A moment hierarchy for spins 1/2 on a tube of 5 stacked pentagons

All 25 sites have spin s = 1/2. H = Σ J Sᵢ·Sⱼ over 45 bonds:
J = 1 on the path 1–2–…–5, the path 6–7–…–10, the path 11–12–…–15, the path 16–17–…–20, the path 21–22–…–25, 1–5, 1–6, 2–7, 3–8, 4–9, 5–10, 6–10, 6–11, 7–12, 8–13, 9–14, 10–15, 11–15, 11–16, 12–17, 13–18, 14–19, 15–20, 16–20, 16–21, 17–22, 18–23, 19–24, 20–25, 21–25
It has 3.4×10⁷ states and 20 site symmetries. Enclose its ground-state energy E₀.

Bounds are rounded outwards (lower ones down, upper ones up). Gaps and percentages come from the printed bounds.

Luttinger–Tisza. As a matrix, J + diag(μ) ⪰ 0 for μ = 2.62 on {1…5,21…25} and 3.62 on {6…20}. Then H + ½Σ μSᵢ² is a sum of squares, and E₀ ≥ −½Σ μ s(s+1) = −½(10×2.62×0.75 + 15×3.62×0.75) ≥ −30.188. With s² instead, unentangled states have ⟨H⟩ ≥ −10.063.

Or split H into solvable pieces and their symmetry images, and add up the minima. S(A) sums the spins on the sites A:
  0.5 S₆·S(1,7,10,11) ≥ −0.5×(1/2)×(2 + 1) = −0.75 [10 images]
  0.5 S₁₁·S(6,12,15,16) ≥ −0.5×(1/2)×(2 + 1) = −0.75 [5 images]
  0.5 S₁·S(2,5,6) ≥ −0.5×(1/2)×(3/2 + 1) = −0.625 [10 images]
Pairs in several pieces get their full J: 2×0.5 = 1 on 1–2, 1–6, 6–7, 6–11, 11–12 (and pairs equivalent by symmetry). So E₀ ≥ −10×0.75 − 5×0.75 − 10×0.625 = −17.5. Luttinger–Tisza's optimum would make 0.5 S₆·S(1,7,10,11) ≈ −1.36, below its minimum.

Singlets on 1–5, 3–4, 6–11, 7–12, 8–13, 9–14, 10–15, 16–21, 17–22, 18–23, 19–24, 20–25 give E₀ ≤ −12×0.75 = −9.

Matrix-product states of spin 1/2 keeping 10, 30, 100 and 300 multiplets (7 s) certify E₀ ≤ −14.619, −14.867, −14.886 and −14.887. From below, minimize ⟨H⟩ over moments that obey ⟨O†O⟩ ≥ 0 for O in a growing span of operators, and two commutator conditions that any ground state meets. Quadratics are Sᵢ·Sⱼ, Sᵢ×Sⱼ and the symmetric traceless tensors SᵢᵃSⱼᵇ. Gaps are relative to the best trial energy, −14.887:
  the identity and the 25 spins, which is Luttinger–Tisza with the best μ (24 moments, <0.1 s): E₀ ≥ −30.170, gap 103%
  + quadratics on the 45 bonds (191 moments, 0.1 s): E₀ ≥ −16.142, gap 8.4%
  + quadratics on 125 pairs within distance 2 (959 moments, 2 s): E₀ ≥ −15.872, gap 6.6%
  + quadratics on all 300 pairs (2046 moments, 14 s): E₀ ≥ −15.606, gap 4.8%
  + ⟨[H, Sᵢ·Sⱼ×Sₖ]⟩ = 0 (2046 moments, 18 s): E₀ ≥ −15.587, gap 4.7%
  + ⟨[O†, [H, O]]⟩ ≥ 0 (2046 moments, 49 s): E₀ ≥ −15.475, gap 3.9%
So −0.6190 ≤ E₀/25 ≤ −0.5954. Entanglement gains at least −10.063 + 14.887 = 4.824, and the enclosure's width, 0.588, is 12% of that.

The quadratics gain 14.564 in reaching −15.606. That bound falls to −15.855 (2% of the gain lost) without Sᵢ·Sⱼ, falls to −15.783 (1% of the gain lost) without Sᵢ×Sⱼ and falls to −15.627 (under 1% of the gain lost) without the tensors.

Uncertified mean ⟨Sᵢ·Sⱼ⟩ in the last relaxation (trial state in brackets), for 135 of the 300 pairs:
  distance 1: −0.341 (−0.320) on 10 pairs like 1–2, −0.415 (−0.419) on 10 pairs like 1–6, −0.296 (−0.278) on 10 pairs like 6–7, −0.337 (−0.325) on 10 pairs like 6–11, −0.318 (−0.292) on 5 pairs like 11–12
  distance 2: 0.068 (0.067) on 10 pairs like 1–3, 0.187 (0.182) on 20 pairs like 1–7
  distance 3: −0.066 (−0.065) on 20 pairs like 1–8
  distance 4: 0.048 (0.046) on 20 pairs like 1–13
  distance 5: −0.034 (−0.035) on 20 pairs like 1–18
The pieces' gap of 18% arises as the trial state's unrounded correlations give 0.5 S₆·S(1,7,10,11) ≈ −0.65 against −0.75, 0.5 S₁₁·S(6,12,15,16) ≈ −0.62 against −0.75 and 0.5 S₁·S(2,5,6) ≈ −0.53 against −0.625.

With ⟨H⟩ at most the trial energy, quadratics and commutators certify that in any ground state ⟨Sᵢ·Sⱼ⟩, averaged over the 10 pairs like 6–7, is in [−0.341, −0.209], out of [−0.75, 0.25]. Likewise S(S+1) ≤ 4.6, so the total spin is at most 3/2.